A ring of 17 squares around 1/10 of a flux quantum

· · · · · A ·
· · B C D E ·
· F G ○ ○ H I
J K ○ ○ L M ·
· N O P Q · ·

A flux f = 1/10 threads the hole ○, and the lettered unit squares are field-free, with Neumann walls. Bound the lowest eigenvalue λ₁ of the continuum magnetic Laplacian.

Bounds, including those on the difference between two levels, are rounded outwards (lower ones down, upper ones up). Gaps and that difference come from the printed bounds.

For an upper bound, let ψ have constant modulus, and let its phase change only across the strips from the hole to the outside: C, D, O and P of length 1; BG, FG, HI, JK, LM and LQ of length 2. They cross at right angles in G and L, and add like resistors, to Σ1/length = 7, so λ₁ ≤ (π/5)²/(17×7) ≤ 0.00332.

From below, split ψ into its means on the squares and a remainder, which costs at least π². That gives 1/λ₁ ≤ 1/a + 1/π², where a is the lowest level of the squares' graph Laplacian, with the phase π/5 on NO. Less 0.00165, that matrix has these Gaussian pivots:

square | neighbours | diagonal | pivot
A | E | 0.99835 | 0.998
B | C G | 1.99835 | 1.998
C | B D | 1.99835 | 1.498
D | C E | 1.99835 | 1.331
E | A D H | 2.99835 | 1.245
F | G K | 1.99835 | 1.998
G | B F | 1.99835 | 0.696
H | E I M | 2.99835 | 2.137
I | H | 0.99835 | 0.530
J | K | 0.99835 | 0.998
K | F J N | 2.99835 | 1.118
L | M Q | 1.99835 | 1.998
M | H L | 1.99835 | 0.602
N | K O | 1.99835 | 1.082
O | N P | 1.99835 | 1.074
P | O Q | 1.99835 | 1.068
Q | L P | 1.99835 | 0.00013

All 17 are positive, so a > 0.00165 and λ₁ ≥ 0.00164. On Crouzeix–Raviart triangles of diameter h:

h | edges | Liu's bound | linear Ritz | gap/Ritz | time
1 | 119 | 0.00193 | 0.00256 | 25% | 20 ms
1/2 | 442 | 0.00208 | 0.00234 | 11% | 30 ms
1/4 | 1700 | 0.00214 | 0.00225 | 4.9% | 60 ms
1/8 | 6664 | 0.002176 | 0.002217 | 1.8% | 0.3 s

Given Liu's bound on a higher level, Lehmann–Goerisch with quartic elements encloses two.

f | graph bound | given | λ₁ | λ₂ | strips' bound
1/10 | 0.00164 | λ₃ ≥ 0.273 | 0.002195 to 0.002196 | 0.1606 to 0.1607 | π²/2975 ≤ 0.00332
1/5 | 0.00660 | λ₃ ≥ 0.309 | 0.008764 to 0.008766 | 0.1327 to 0.1328 | 4π²/2975 ≤ 0.0133
3/10 | 0.0147 | λ₃ ≥ 0.351 | 0.01964 to 0.01965 | 0.1039 to 0.1040 | 9π²/2975 ≤ 0.0299
2/5 | 0.0260 | λ₃ ≥ 0.394 | 0.03467 to 0.03468 | 0.07763 to 0.07764 | 16π²/2975 ≤ 0.0531
9/20 | 0.0326 | λ₃ ≥ 0.411 | 0.04352 to 0.04354 | 0.06589 to 0.06590 | 81π²/11900 ≤ 0.0672
1/2 | 0.0381 | λ₃ ≥ 0.418 | 0.05071 to 0.05072 | 0.05774 to 0.05776 | π²/119 ≤ 0.0830

At f = 1/2 they avoid crossing by 0.00702 to 0.00705, and the lower quartic state has these probabilities, in percent and uncertified:

   ·    ·    ·    ·    · 12.5    ·
   ·    ·  5.6  7.8 10.2 11.6    ·
   ·  2.2  3.8    ○    ○ 10.6 11.4
 0.7  0.7    ○    ○  6.7  8.8    ·
   ·  0.1  0.4  2.2  4.7    ·    ·